Which operators carry a lower bound: 8 electrons in 6 orbitals of NF at 1.85 Å

NF, with its nuclei 1.85 Å apart along z. We keep 8 electrons in 6 localized ROHF/cc-pVTZ orbitals of the triplet, and freeze the other 8. Filled in the mean field: 1 = s(F), 2 = s(N), 3 = σ(N–F). Half filled: 4 = px(N), 5 = py(N). Empty: 6 = σ*(N–F).

Let a_p and b_p remove an up and a down electron from orbital p, and E_pq = a_p†a_q + b_p†b_q. Then H = Σ h_pq E_pq + ½ Σ (pq|rs) (E_pq E_rs − δ_qr E_ps) is defined by these rounded integrals, with h_pq = h_qp and (pq|rs) = (qp|rs) = (rs|pq). Any others are set to zero. That can drop small repulsion integrals, apart from their mean field, which we add to h. With that and the rounding, this H is only a model of the active space. Energies are in millihartree.
h11 = −4642, h22 = −4264, h33 = −4104, h44 = −3868, h55 = −3868, h66 = −3932, h12 = 6, h13 = −337, h16 = 166, h23 = −179, h26 = −188, h36 = −5
(11|11) = 927, (11|22) = 253, (11|33) = 672, (11|44) = 265, (11|55) = 265, (11|66) = 474, (22|22) = 715, (22|33) = 394, (22|44) = 695, (22|55) = 695, (22|66) = 580, (33|33) = 678, (33|44) = 399, (33|55) = 399, (33|66) = 553, (44|44) = 741, (44|55) = 666, (44|66) = 570, (55|55) = 741, (55|66) = 570, (66|66) = 620
(13|13) = 99, (16|16) = 53, (23|23) = 33, (24|24) = 141, (25|25) = 141, (26|26) = 97, (34|34) = 10, (35|35) = 10, (36|36) = 203, (45|45) = 38, (46|46) = 30, (56|56) = 30
(11|12) = 4, (11|13) = −34, (11|16) = 38, (11|23) = 7, (11|26) = 52, (11|36) = −257, (22|12) = −7, (22|13) = 21, (22|16) = −36, (22|23) = −8, (22|26) = −29, (22|36) = 169, (33|12) = −4, (33|13) = 61, (33|16) = −38, (33|23) = 29, (33|26) = 64, (33|36) = −134, (44|12) = −9, (44|13) = 21, (44|16) = −35, (44|23) = 10, (44|26) = 7, (44|36) = 158, (55|12) = −9, (55|13) = 21, (55|16) = −35, (55|23) = 10, (55|26) = 7, (55|36) = 158, (66|12) = −6, (66|13) = 32, (66|16) = −36, (66|23) = 20, (66|26) = 34, (66|36) = 42
(12|13) = −6, (12|16) = 5, (12|23) = −3, (12|26) = −5, (12|36) = −4, (13|16) = −71, (13|23) = 8, (13|26) = 8, (13|36) = −9, (14|24) = −4, (15|25) = −4, (16|23) = −5, (16|26) = −5, (16|36) = −8, (23|26) = 54, (23|36) = 9, (24|34) = 7, (24|46) = 14, (25|35) = 7, (25|56) = 14, (26|36) = −10, (34|46) = 17, (35|56) = 17

E₀ is the lowest energy of this finite-basis H for 8 electrons with total spin 1. ⟨H⟩ is linear in the moments γ_pq = ⟨E_pq⟩ and Γ(pq|rs) = ⟨E_pq E_rs⟩ − δ_qr γ_ps, the spin-free one- and two-electron reduced density matrices (RDMs). As H is real, we can take the state to be real, with γ_pq = γ_qp and Γ(pq|rs) = Γ(rs|pq) = Γ(qp|sr). Minimizing ⟨H⟩ over all values of the moments that meet a chosen set of necessary conditions is a semidefinite program, and gives a lower bound (the variational 2-RDM method, or bootstrap).

Our operators are the excitations E_pq, the triplet excitations M_pq = √6 b_p†a_q, the singlet pairs S_pq = b_q a_p + b_p a_q, the triplet pairs T_pq = √6 a_q a_p, the hole pairs S† and T†, and c_p = √2 a_p and c†. The square roots only clear fractions. Averaging a state over all directions of its spin leaves γ and Γ unchanged, so we always do so, for trial states too. Then γ and Γ determine the averages of our operators' products. Normal ordering gives
⟨E_pq†E_rs⟩ = δ_pr γ_qs + Γ(qp|rs)
⟨M_pq†M_rs⟩ = 3δ_pr γ_qs − Γ(qp|rs) − 2Γ(qs|rp)
⟨S_pq†S_rs⟩ = Γ(pr|qs) + Γ(ps|qr)

The N-representability conditions that we impose are:
- Sum rules, two for the number of electrons and one for the total spin: Σ γ_pp = 8, Σ_r Γ(pq|rr) = 7γ_pq and Σ Γ(pq|qp) = −20.
- Box bounds: 0 ≤ γ_pp ≤ 2, 0 ≤ Γ(pp|qq) ≤ 4, and any other γ is within ±1 and Γ within ±2.
- ⟨A†A⟩ ≥ 0 for each single operator A above.
- The square O†O has ⟨O†O⟩ ≥ 0 for every real combination O of the operators in a chosen basis, so that their moment matrix ⟨A†B⟩ is positive semidefinite. It has a block for each type of operator, and the constant 1 counts as type E. Complete blocks give the P (S, T), Q (S†, T†) and G (E, M) conditions.

This H is small enough to diagonalize, so we do that first. To make a trial state, we take the main kets of the exact lowest state, and optimize and round their amplitudes. This trial state, which we don't normalize, gives an upper bound. In its kets, pq creates the singlet pair a_p†b_q† + a_q†b_p†, pp creates a_p†b_p†, and a lone p creates a_p†.
ψ = 100|11 22 33 4 5⟩ − 30|11 22 66 4 5⟩ + 11|11 22 34 5 6⟩ − 11|11 22 35 4 6⟩ − 6|11 33 66 4 5⟩ − 5|11 23 66 4 5⟩ − 5|14 22 33 5 6⟩ − 4|13 22 66 4 5⟩ − 2|22 33 45 1 6⟩ − 2|22 33 66 4 5⟩
Its energy is U ≈ −20736.916, and its correlation energy, counted from its first ket, is 75. The orbitals hold 1.99, 1.99, 1.78, 1.00, 1.00 and 0.24 electrons. By the gap we mean U minus the lower bound, and by a gain or loss a rise or fall of the lower bound. We also use E₀ to judge our progress and decide when to stop.

We start with all 157 operators in the basis. The bound is then −20743.45, and the gap is 6.53. Adding the T1 and T2 conditions as well, ⟨O†O + OO†⟩ ≥ 0 for every cubic O, would leave 0.687. The question is which of our operators the bound needs, if we let the gap grow to a limit of about 25. Choices are made before rounding, and ties or very near ties are broken arbitrarily. Gains, losses and computed bounds follow from the rounded gaps, so a very small gain or loss shows as zero. Moments, matrix entries, weights and other diagnostics are each rounded from unrounded values, so they can disagree in the last digits, or show as zero when small. Numbers are computed in floating point unless they are called proved. Proved bounds are rounded outwards, and the windows between them come from the printed numbers, as do percentages. By the minimizer we mean the optimal moments, taken near their analytic centre if they aren't unique.

Leaving aside the smallest blocks:
block | operators | gap without it | gap with no other block
E | 37 | 11.89 | 188.7
M | 36 | 14.76 | 1719
S | 21 | 7.68 | 4756
S† | 21 | 81.3 | 3273
T | 15 | 6.53 | 9750
T† | 15 | 7.63 | 9096

The dual solution is a certificate: it writes ⟨H⟩ as the bound plus nonnegative terms, such as weighted squares. A term's slack is its value in ψ, so the slacks add up to the gap and show where the bound, or ψ, falls short. In a tight certificate, an operator's square can therefore have a large weight only if the operator nearly annihilates ψ. A certificate's split into squares isn't unique, so squares that we quote in different places can come from different splits.

These are some of the certificate's main squares:
weight | operator | slack
263 | S11† + 0.39 S16† + 0.11 S12† + 0.11 S33† + … | <0.0001
226 | S36† − 0.5 S33† + 0.21 S26† + 0.18 S16† + … | 0.1
160 | S16† + 0.21 S33† + 0.16 S26† − 0.16 S12† + … | 0.001
148 | M16 + 0.3 M11 + 0.18 M36 + 0.14 M13 + … | 0.1
125 | S22† + 0.27 S44† + 0.27 S55† + 0.22 S33† + … | 0.2
101 | E33 + 0.79 E66 + 0.68 E11 − 4.17 + … | 0.2
70 | M36 − 0.47 M23 − 0.34 M11 + 0.31 M26 + … | 3.0
48 | S23† + 0.42 S12† + 0.38 S33† + 0.19 S44† + … | 0.003
7.9 | S36 − 0.7 S44 − 0.7 S55 − 0.59 S66 + … | 0.1
Since S11† puts an electron into the nearly full s(F), it nearly annihilates ψ, and its square averages to only 0.0014 there.
Since S26† puts an electron into the nearly full s(N), it nearly annihilates ψ, and its square averages to about 0 there.
The sum E33 + E66 counts the electrons in σ(N–F) and σ*(N–F) together, and that number fluctuates much less than its parts: its variance is 0.023 in ψ, against 0.33 for E33 alone.

We first remove the whole of blocks T, c and c†, which leaves a gap of 6.53. We then try removing each operator in turn, and drop E13, E14, E15, E21, E24, E25, E31, E34, E35, E41, E42, E43, E44, E45, E46, E51, E52, E53, E54, E55, E56, E64, E65, M14, M15, M24, M25, M31, M34, M35, M41, M42, M43, M45, M46, M51, M52, M53, M54, M56, M64, M65, S11, S12, S16, S24, S25, S26, S45, S14†, S15†, S45†, T14†, T15†, T24†, T25†, T34†, T35†, T45†, T46† and T56†, which add little. That leaves a gap of 6.65. From here we remove one operator at a time. Removing an operator is like adding an infinite ε to its diagonal entry in the moment matrix. As ε grows, the bound falls at the rate Z, the operator's diagonal entry in the certificate's Gram matrix. But Z shrinks as other operators take over, at first over the range r = −Z/(dZ/dε). So Zr is a rough guide to the loss. It is usually too low, and far too low if the others can't take over fully. One extra solve gives Z and r for every operator, from the interior-point solver's Hessian on the central path at a barrier weight of gap/200. The first time, we try every removal by solving again. After that we try the four with the least Zr, five at random, and those that lost least when last tried. We take the one that loses least, and the tables show it with a random sample of the others that we tried.

Next we remove these, with the gap after each: T23† → 6.69; E12 → 6.70; S14 → 6.73; S15 → 6.73; S22 → 6.77; S23 → 6.82; T26† → 6.87; S36 → 6.92; S13 → 6.96.

With 60 operators left, the gap is 6.96. We try 10 removals, and show 7.
operator | Z | r | Zr | loss
E11 | 71 | 0.0058 | 0.41 | 0.68
E16 | 111 | 0.0010 | 0.11 | 0.14
E61 | 0.16 | 0.83 | 0.13 | 0.11
M11 | 6.4 | 0.015 | 0.10 | 0.27
M13 | 49 | 0.0022 | 0.11 | 0.31
M21 | 2.8 | 0.031 | 0.087 | 0.07
T12† | 40 | 0.0052 | 0.21 | 0.07
We remove M21, which moves an electron from s(F) to s(N) and flips its spin.
The new minimizer has Γ(12|22) = −0.0049 (−0.0034 in ψ; coefficient −14 in ⟨H⟩, counting every term with this moment). For A = M22, B = M12, C = M21 and D = M62,
⟨A†A⟩ = 3γ22 − 3Γ(22|22) = 0.01256
⟨A†B⟩ = −3Γ(12|22) = 0.01482, ⟨B†B⟩ = 3γ22 − 2Γ(11|22) − Γ(12|21) = 0.02347
⟨A†C⟩ = 3γ12 − 3Γ(12|22) = 0.0011, ⟨B†C⟩ = −3Γ(12|12) = −0.0077, ⟨C†C⟩ = 3γ11 − 2Γ(11|22) − Γ(12|21) = 0.044
⟨A†D⟩ = −3Γ(22|26) = −0.0263, ⟨B†D⟩ = −Γ(12|26) − 2Γ(16|22) = 0.1285, ⟨C†D⟩ = −3Γ(12|62) = 0.010, ⟨D†D⟩ = 3γ22 − 2Γ(22|66) − Γ(26|62) = 5.21
So O = A − 0.81B − 0.17C + 0.03D has ⟨O†O⟩ = −0.00051, against 0.0065 in ψ.

Next we remove T12†, which leaves a gap of 7.08.

With 58 operators left, the gap is 7.08. We try 14 removals, and show 5.
operator | Z | r | Zr | loss
E61 | 0.16 | 0.84 | 0.13 | 0.14
M13 | 43 | 0.0027 | 0.12 | 1.46
M32 | 4.4 | 0.10 | 0.44 | 0.95
M63 | 5.2 | 2.1 | 11 | 5.85
T13† | 178 | 0.0041 | 0.73 | 1.74
We remove E61, which moves an electron from s(F) to σ*(N–F).

Next we remove M11, which leaves a gap of 7.51.

With 56 operators left, the gap is 7.51. We try 11 removals, and show 6.
operator | Z | r | Zr | loss
E16 | 193 | 0.0024 | 0.46 | 0.50
E32 | 2.7 | 0.12 | 0.32 | 0.43
M13 | 34 | 0.0032 | 0.11 | 1.36
M33 | 3.5 | 0.048 | 0.17 | 0.40
M62 | 0.20 | 1.1 | 0.22 | 0.49
S16† | 193 | 0.0025 | 0.48 | 2.38
We remove M33, which flips the spin in σ(N–F).
The new minimizer has γ33 = 1.758 (1.779 in ψ) and Γ(23|32) = −1.738 (−1.764 in ψ; coefficient 33 in ⟨H⟩). For A = M13, B = M22, C = M33 and D = M32,
⟨A†A⟩ = 3γ33 − 2Γ(11|33) − Γ(13|31) = 0.0129
⟨A†B⟩ = −2Γ(12|23) − Γ(13|22) = −0.00048, ⟨B†B⟩ = 3γ22 − 3Γ(22|22) = 0.0152
⟨A†C⟩ = −3Γ(13|33) = −0.0491, ⟨B†C⟩ = −Γ(22|33) − 2Γ(23|32) = −0.0195, ⟨C†C⟩ = 3γ33 − 3Γ(33|33) = 0.214
⟨A†D⟩ = −3Γ(13|23) = −0.0043, ⟨B†D⟩ = −3Γ(22|23) = −0.0971, ⟨C†D⟩ = 3γ23 − 3Γ(23|33) = 0.098, ⟨D†D⟩ = 3γ22 − 2Γ(22|33) − Γ(23|32) = 0.70
So O = A + 0.9B + 0.3C + 0.1D has ⟨O†O⟩ = −0.0018, against 0.0034 in ψ.

With 55 operators left, the gap is 7.91. We try 11 removals, and show 6.
operator | Z | r | Zr | loss
E16 | 218 | 0.0029 | 0.63 | 0.50
M61 | 0.21 | 3.2 | 0.67 | 1.33
S33 | 0.34 | 0.86 | 0.29 | 0.42
S56 | 20 | 0.44 | 8.8 | 2.68
S12† | 44 | 0.0036 | 0.16 | 77.1
S66† | 6.8 | 1.9 | 13 | 26.9
We remove S33, which takes a singlet pair from σ(N–F).
The new minimizer has Γ(46|46) = −0.040 (0.00 in ψ; coefficient 30 in ⟨H⟩), Γ(33|33) = 1.69, Γ(34|34) = 0.014, Γ(36|36) = −0.53, Γ(44|44) = 0.008 and Γ(66|66) = 0.207. For O = S44 + 0.6 S66 + 0.2 S33,
⟨O†O⟩ = 2Γ(44|44) + 0.72Γ(66|66) + 0.08Γ(33|33) + 2.4Γ(46|46) + 0.8Γ(34|34) + 0.48Γ(36|36) = 0.016 + 0.149 + 0.135 − 0.096 + 0.011 − 0.254 = −0.039, against 0.017 in ψ.

Next we remove M62, which leaves a gap of 8.84.

With 53 operators left, the gap is 8.84. We try 14 removals, and show 7.
operator | Z | r | Zr | loss
E16 | 220 | 0.0032 | 0.70 | 0.54
E32 | 3.5 | 0.13 | 0.46 | 0.66
M13 | 12 | 0.018 | 0.22 | 20.97
M26 | 22 | 0.067 | 1.5 | 2.85
M66 | 1.4 | 0.18 | 0.25 | 0.58
S12† | 43 | 0.0039 | 0.17 | 77.3
T36† | 14 | 0.10 | 1.4 | 2.18
We remove E16, which moves an electron from σ*(N–F) to s(F).
The new minimizer has Γ(16|61) = −0.258 (−0.233 in ψ; coefficient 53 in ⟨H⟩). For A = E16, B = E23, C = E36 and D = E32,
⟨A†A⟩ = γ66 + Γ(16|61) = 0.0085
⟨A†B⟩ = Γ(16|32) = −0.0040, ⟨B†B⟩ = γ33 + Γ(23|32) = 0.027
⟨A†C⟩ = Γ(16|63) = −0.0415, ⟨B†C⟩ = Γ(23|63) = 0.002, ⟨C†C⟩ = γ66 + Γ(36|63) = 0.230
⟨A†D⟩ = Γ(16|23) = 0.030, ⟨B†D⟩ = Γ(23|23) = 0.035, ⟨C†D⟩ = γ26 + Γ(23|36) = −0.022, ⟨D†D⟩ = γ22 + Γ(23|32) = 0.25
So O = A + 0.3B + 0.2C − 0.1D has ⟨O†O⟩ = −0.0034, against 0.0032 in ψ.

With 52 operators left, the gap is 9.38. We try 10 removals, and show 7.
operator | Z | r | Zr | loss
E11 | 102 | 0.0091 | 0.93 | 2.33
E23 | 17 | 0.022 | 0.37 | 0.70
E32 | 2.7 | 0.14 | 0.38 | 0.45
M63 | 3.9 | 2.8 | 11 | 9.03
S35 | 1.6 | 1.2 | 1.9 | 3.06
S34† | 4.3 | 0.26 | 1.1 | 3.51
T36† | 10 | 0.28 | 2.8 | 3.57
We remove E32, which moves an electron from s(N) to σ(N–F).

With 51 operators left, the gap is 9.83. We try 14 removals, and show 8.
operator | Z | r | Zr | loss
E23 | 9.2 | 0.020 | 0.18 | 0.36
E62 | 1.0 | 1.0 | 1.0 | 1.49
M13 | 14 | 0.024 | 0.34 | 21.7
M61 | 0.18 | 3.3 | 0.59 | 1.28
M66 | 1.6 | 0.25 | 0.40 | 0.85
S46 | 23 | 0.47 | 11 | 2.95
S24† | 103 | 0.0086 | 0.89 | 3.83
S56† | 0.87 | 0.44 | 0.38 | 1.85
We remove E23, which moves an electron from σ(N–F) to s(N).
The new minimizer has γ33 = 1.762 (1.779 in ψ) and γ23 = 0.044 (0.031 in ψ; coefficient −358 in ⟨H⟩). For A = E23, B = E26, C = E33 and D = 1,
⟨A†A⟩ = γ33 + Γ(23|32) = 0.0139
⟨A†B⟩ = γ36 + Γ(23|62) = −0.0051, ⟨B†B⟩ = γ66 + Γ(26|62) = 0.020
⟨A†C⟩ = Γ(23|33) = 0.0083, ⟨B†C⟩ = Γ(26|33) = −0.010, ⟨C†C⟩ = γ33 + Γ(33|33) = 3.460
⟨A†D⟩ = γ23 = 0.0438, ⟨B†D⟩ = γ26 = −0.005, ⟨C†D⟩ = γ33 = 1.762, ⟨D†D⟩ = 1
So O = A + 0.2B + 0.2C − 0.4D has ⟨O†O⟩ = −0.0026, against 0.0068 in ψ.

With 50 operators left, the gap is 10.19. We try 11 removals, and show 8.
operator | Z | r | Zr | loss
E11 | 101 | 0.0094 | 0.95 | 2.20
E62 | 1.1 | 1.0 | 1.1 | 1.77
M66 | 1.6 | 0.22 | 0.35 | 0.80
S35 | 1.7 | 1.1 | 1.9 | 3.14
S55 | 6.9 | 0.078 | 0.54 | 1.74
S11† | 191 | 0.020 | 3.8 | 797
S56† | 1.0 | 0.42 | 0.42 | 2.19
T16† | 140 | 0.055 | 7.7 | 10.55
We remove M66, which flips the spin in σ*(N–F).
The new minimizer has Γ(66|66) = 0.26 (0.17 in ψ). For A = M66, B = M26 and C = M63,
⟨A†A⟩ = 3γ66 − 3Γ(66|66) = 0.00
⟨A†B⟩ = −3Γ(26|66) = 0.03, ⟨B†B⟩ = 3γ66 − 2Γ(22|66) − Γ(26|62) = 0.05
⟨A†C⟩ = 3γ36 − 3Γ(36|66) = 0.54, ⟨B†C⟩ = −3Γ(26|36) = −0.36, ⟨C†C⟩ = 3γ33 − 2Γ(33|66) − Γ(36|63) = 5.16
So O = A − 0.5B − 0.1C has ⟨O†O⟩ = −0.11, against 0.14 in ψ.

With 49 operators left, the gap is 10.99. We try 14 removals, and show 7.
operator | Z | r | Zr | loss
E63 | 11 | 1.2 | 13 | 25.1
M61 | 0.16 | 3.5 | 0.56 | 1.15
S44 | 6.3 | 0.10 | 0.63 | 1.70
S55 | 6.3 | 0.10 | 0.63 | 1.70
S24† | 89 | 0.0042 | 0.37 | 6.62
S46† | 1.3 | 0.40 | 0.52 | 2.52
T13† | 167 | 0.015 | 2.5 | 41.8
We remove M61, which moves an electron from s(F) to σ*(N–F) and flips its spin. That makes S66† matter more: its loss rises from 45.9 to 169.7.
The new minimizer has Γ(11|66) = 0.499 (0.466 in ψ). For A = M16, B = M32, C = M63 and D = M61,
⟨A†A⟩ = 3γ66 − 2Γ(11|66) − Γ(16|61) = 0.0223
⟨A†B⟩ = −2Γ(13|26) − Γ(16|23) = 0.037, ⟨B†B⟩ = 3γ22 − 2Γ(22|33) − Γ(23|32) = 0.65
⟨A†C⟩ = −3Γ(16|36) = −0.294, ⟨B†C⟩ = −3Γ(23|63) = 0.00, ⟨C†C⟩ = 3γ33 − 2Γ(33|66) − Γ(36|63) = 5.16
⟨A†D⟩ = −3Γ(16|16) = 0.207, ⟨B†D⟩ = −2Γ(12|36) − Γ(16|32) = −0.01, ⟨C†D⟩ = 3γ13 − 2Γ(13|66) − Γ(16|63) = 0.02, ⟨D†D⟩ = 3γ11 − 2Γ(11|66) − Γ(16|61) = 5.22
So O = A − 0.06B + 0.06C − 0.04D has ⟨O†O⟩ = −0.0049, against 0.011 in ψ.

Next we remove S44, which leaves a gap of 13.80.

With 47 operators left, the gap is 13.80. We try 10 removals, and show 8.
operator | Z | r | Zr | loss
E11 | 82 | 0.013 | 1.1 | 1.91
M22 | 47 | 0.11 | 5.2 | 56.7
S55 | 3.8 | 0.18 | 0.68 | 0.39
S16† | 372 | 0.032 | 12 | 379
S24† | 87 | 0.0045 | 0.39 | 5.96
S25† | 87 | 0.0045 | 0.39 | 5.96
S46† | 1.4 | 0.40 | 0.56 | 1.70
T16† | 134 | 0.035 | 4.7 | 68.8
We remove S55, which takes a singlet pair from py(N).
The new minimizer has Γ(56|56) = −0.22 (0.00 in ψ; coefficient 30 in ⟨H⟩), Γ(55|55) = 0.01 and Γ(66|66) = 0.22. For O = S55 + 0.6 S66,
⟨O†O⟩ = 2Γ(55|55) + 0.72Γ(66|66) + 2.4Γ(56|56) = 0.02 + 0.16 − 0.53 = −0.35, against 0.12 in ψ.

Next we remove these, with the gap after each: S66 → 14.19; E62 → 15.75.

With 44 operators left, the gap is 15.75. We try 10 removals, and show 7.
operator | Z | r | Zr | loss
E11 | 77 | 0.014 | 1.1 | 1.70
S11† | 212 | 0.063 | 13 | 1190
S24† | 88 | 0.0059 | 0.52 | 5.77
S36† | 186 | 0.46 | 86 | 530
S44† | 22 | 0.53 | 12 | 605
S46† | 1.4 | 0.38 | 0.53 | 2.06
S56† | 1.4 | 0.38 | 0.53 | 2.06
We remove E11, which counts the electrons in s(F).
The new minimizer has Γ(26|62) = −0.252 (−0.228 in ψ; coefficient 97 in ⟨H⟩) and Γ(11|26) = −0.004 (0.019 in ψ; coefficient 104 in ⟨H⟩). For A = E26, B = E11, C = E63 and D = 1,
⟨A†A⟩ = γ66 + Γ(26|62) = 0.0149
⟨A†B⟩ = Γ(11|26) = −0.0037, ⟨B†B⟩ = γ11 + Γ(11|11) = 3.951
⟨A†C⟩ = Γ(26|36) = 0.140, ⟨B†C⟩ = Γ(11|36) = 0.290, ⟨C†C⟩ = γ33 + Γ(36|63) = 1.75
⟨A†D⟩ = γ26 = 0.0041, ⟨B†D⟩ = γ11 = 1.9831, ⟨C†D⟩ = γ36 = 0.142, ⟨D†D⟩ = 1
So O = A + 0.44B − 0.1C − 0.87D has ⟨O†O⟩ = −0.0032, against 0.012 in ψ.

Next we remove these, with the gap after each: S46† → 19.48; S56† → 19.48.

With 41 operators left, the gap is 19.48. We try 14 removals, and show 6.
operator | Z | r | Zr | loss
1 | 693 | 0.029 | 20 | 53.8
S56 | 23 | 0.88 | 20 | 5.99
S12† | 119 | 0.035 | 4.2 | 272.8
S23† | 62 | 0.12 | 7.4 | 215.6
S25† | 110 | 0.037 | 4.1 | 4.51
S34† | 2.7 | 0.63 | 1.7 | 4.51
We remove S25†, which puts a singlet pair into s(N) and py(N).

Next we remove these, with the gap after each: S24† → 23.99; S34† → 23.99; S35† → 23.99.

Every removal that we try now would take the gap past our limit, so we stop. A check of all the removals shows that the cheapest, of E22, would raise it to 27.79. We end with these 37 operators, for which the bound is −20760.91 and the gap is 23.99:
Block E: 1, E22, E26, E33, E36, E63, E66
Block M: M12, M13, M16, M22, M23, M26, M32, M36, M44, M55, M63
Block S: S34, S35, S46, S56
Block S†: all but S14†, S15†, S24†, S25†, S34†, S35†, S45†, S46† and S56†
Block T†: T13†, T16†, T36†

Losses don't add. Two operators that can stand in for each other lose more together than the sum, and two that need each other lose less. We try a random 40 of the 399 pairs that share an orbital or a block. These are the three that lose most relative to the sum, the two that lose least, and three more at random:
A | B | without A | without B | without both
E33 | S33† | 218.0 | 521 | 1973
M13 | M16 | 57.1 | 305 | 702
M16 | T36† | 305 | 126.9 | 421
M26 | M44 | 139.1 | 159.0 | 210.4
M55 | S56 | 159.0 | 5.87 | 235.1
S11† | S23† | 1190 | 217.8 | 1391
S11† | S33† | 1190 | 521 | 1530
S16† | T36† | 947 | 126.9 | 1109

The sum-of-squares certificate for the conditions that we chose, rounded to rational numbers and verified in exact arithmetic, proves E₀ ≥ −20760.91. These are some of its main squares:
weight | operator | slack
164 | S36† + 0.51 S26† − 0.42 S33† + 0.27 S22† + … | 0.04
147 | M16 − 0.32 M12 + 0.3 M36 + 0.2 M13 + … | 0.7
115 | E33 − 0.86 E36 + 0.7 E66 − 2.5 + … | 3.2
83 | S22† + 0.41 S33† + 0.4 S44† + 0.4 S55† + … | 2.9
43 | M26 + 0.82 M36 + 0.63 M22 − 0.24 M12 + … | 4.0
10 | M36 − 0.32 M22 − 0.29 M63 − 0.12 M44 + … | 0.6
To see why M36 and M63 go together, note that M36|11 22 66 4 5⟩ = −M63|11 22 33 4 5⟩. These kets have amplitudes −30 and 100 in ψ, so they cancel in M36 − 0.3 M63. Its square averages to 0.11 in ψ, against 0.56 for M36 alone.

With the trial state, we have proved −20760.91 ≤ E₀ ≤ −20736.91, a window of 24.00, or 32% of ψ's correlation energy. Our earlier diagonalization gave E₀ ≈ −20737.51, so the lower bound is off by 23.40 and the upper by 0.60.